Effective mass along ∇x from the ground state's density, in a square lattice with plane group p4mm

In the infinite continuum, H = −∇² + (∇²√ρ)/√ρ has ground state √ρ, where

ρ = 1 − 0.1 C₁ − 0.15 C₂ + 0.35 C₃
C₁ = cos x + cos y
C₂ = cos x cos y
C₃ = cos 2x cos y + cos x cos 2y

For small k along ∇x the lowest band is φ|k|². Bound φ = m/m*, which is also a mean-field condensate's superfluid fraction at this density.

Bounds are rounded outwards (lower ones down, upper ones up). Percentages come from the printed numbers.

For periodic u, the state √ρ exp(iκ(x + u)) has energy κ²J, where J = ⟨ρ|∇(x + u)|²⟩ is a mean over the cell. The best u is exact to order κ², so φ = min J. Subdividing the cell proves 0.34 ≤ ρ ≤ 1.51, so φ ≥ 0.34. By Cauchy–Schwarz, any conserved current also gives a lower bound. A uniform one gives φ ≥ 1/⟨1/ρ⟩ ≥ 0.91, and straight streamlines (Leggett) the mean of each line's harmonic mean, φ ≥ 0.91. At fixed x, ρ averages to 1 − 0.1 cos x, so the best u(x) gives the harmonic mean of that, φ ≤ 0.995.

Any u has a residual r = ∇·ρ∇(x + u), and correcting it would lower J by exactly ⟨r (−∇·ρ∇)⁻¹ r⟩. Replacing ρ there by its extremes puts the minimum between J − R/0.34 and J − R/1.51, where R = ⟨r (−∇²)⁻¹ r⟩. These 15 waves are needed, with −∇²f = tf:

wave | t | mean square
f₁ = sin x | 1 | 1/2
f₂ = sin x cos y | 2 | 1/4
f₃ = sin 2x cos y | 5 | 1/4
f₄ = sin x cos 2y | 5 | 1/4
f₅ = sin 2x | 4 | 1/2
f₆ = sin 2x cos 2y | 8 | 1/4
f₇ = sin 3x | 9 | 1/2
f₈ = sin 3x cos y | 10 | 1/4
f₉ = sin x cos 3y | 10 | 1/4
f₁₀ = sin 3x cos 2y | 13 | 1/4
f₁₁ = sin 2x cos 3y | 13 | 1/4
f₁₂ = sin 4x | 16 | 1/2
f₁₃ = sin 3x cos 3y | 18 | 1/4
f₁₄ = sin 4x cos 2y | 20 | 1/4
f₁₅ = sin 2x cos 4y | 20 | 1/4

∇x·∇C₁ = −f₁, ∇x·∇C₂ = −f₂ and ∇x·∇C₃ = −2 f₃ − f₄. So u = 0 has r = 0.1 f₁ + 0.15 f₂ − 0.7 f₃ − 0.35 f₄ and R = 0.1²×(1/2)/1 + 0.15²×(1/4)/2 + 0.7²×(1/4)/5 + 0.35²×(1/4)/5 ≈ 0.038438, giving 0.886 ≤ φ ≤ 0.975, which gains nothing from below. Next vary u in f₁, f₂, f₃ and f₄.

−∇·(C₁∇f₁) = f₂ + f₅
−∇·(C₂∇f₁) = f₃
−∇·(C₃∇f₁) = (1/2) f₂ + f₆ + (3/2) f₈
−∇·(C₁∇f₂) = (1/2) f₁ + (3/2) f₃ + (3/2) f₄
−∇·(C₂∇f₂) = (1/2) f₅ + f₆
−∇·(C₃∇f₂) = (1/4) f₁ + (1/4) f₃ − (1/4) f₄ + (3/4) f₇ + (5/4) f₁₀ + (5/4) f₁₁
−∇·(C₁∇f₃) = (3/2) f₂ + 2 f₅ + 3 f₆ + (7/2) f₈
−∇·(C₂∇f₃) = (1/2) f₁ + f₄ + (3/2) f₇ + 2 f₁₀
−∇·(C₃∇f₃) = (1/4) f₂ + (5/4) f₈ + (5/4) f₉ + 2 f₁₂ + (9/4) f₁₃ + (5/2) f₁₄
−∇·(C₁∇f₄) = (3/2) f₂ + 3 f₆ + (7/2) f₉
−∇·(C₂∇f₄) = f₃ + 2 f₁₁
−∇·(C₃∇f₄) = −(1/4) f₂ + (1/2) f₅ + (5/4) f₈ − (5/4) f₉ + (9/4) f₁₃ + (5/2) f₁₅

With coefficients c₁, c₂, c₃ and c₄, J = 1 − 0.1 c₁ − 0.075 c₂ + 0.35 c₃ + 0.175 c₄ + 0.5 c₁² + 0.0375 c₁c₂ − 0.075 c₁c₃ + 0.5 c₂² − 0.03125 c₂c₃ − 0.11875 c₂c₄ + 1.25 c₃² − 0.075 c₃c₄ + 1.25 c₄². Near its minimum, u = 0.09 f₁ + 0.06 f₂ − 0.14 f₃ − 0.07 f₄ has J ≈ 0.96290 and
r = −0.00275 f₁ − 0.002125 f₂ + 0.00675 f₃ − 0.00675 f₄ − 0.00225 f₅ − 0.0855 f₆ − 0.04725 f₇ − 0.004375 f₈ + 0.006125 f₉ − 0.06825 f₁₀ − 0.04725 f₁₁ + 0.098 f₁₂ + 0.165375 f₁₃ + 0.1225 f₁₄ + 0.06125 f₁₅.
Then R ≈ 0.00141 (its largest parts being 27% from f₁₃, 21% from f₁₂ and 16% from f₆), so 0.9587 ≤ φ ≤ 0.9620. The best u has the symmetry of ∇x·∇ρ, and all such waves up to a cutoff give:

symmetrized waves in u | J ≤ | φ ≥ | φ ≤ | width/(1 − φ) | time
5 with t ≤ 5 | 0.9629 | 0.9588 | 0.9620 | 8.3% | 0.8 ms
11 with t ≤ 13 | 0.9625 | 0.9596 | 0.9618 | 5.7% | 2 ms
25 with t ≤ 32 | 0.961370 | 0.961251 | 0.961343 | 0.24% | 0.7 ms
56 with t ≤ 72 | 0.9613208 | 0.9613181 | 0.9613202 | 0.0054% | 5 ms
124 with t ≤ 157 | 0.96131966 | 0.96131963 | 0.96131966 | 7.8×10⁻⁵% | 2 ms

So 1.04023670 ≤ m*/m ≤ 1.04023675. Second order in ρ − 1 gives 1 − 0.038438, which is provably too high, by about 0.63% of 1 − φ.

Changing the modulation gives:

ρ | second order | certified φ
1 − 0.05 C₁ − 0.075 C₂ + 0.175 C₃ | 0.9904 | [0.9904, 0.9905]
1 + 0.05 C₁ + 0.075 C₂ − 0.175 C₃ | 0.9904 | [0.9900, 0.9901]
1 − 0.15 C₂ + 0.35 C₃ | 0.9666 | [0.9628, 0.9629]
1 − 0.1 C₁ + 0.35 C₃ | 0.9644 | [0.9628, 0.9629]
1 − 0.1 C₁ − 0.15 C₂ | 0.9922 | [0.9916, 0.9917]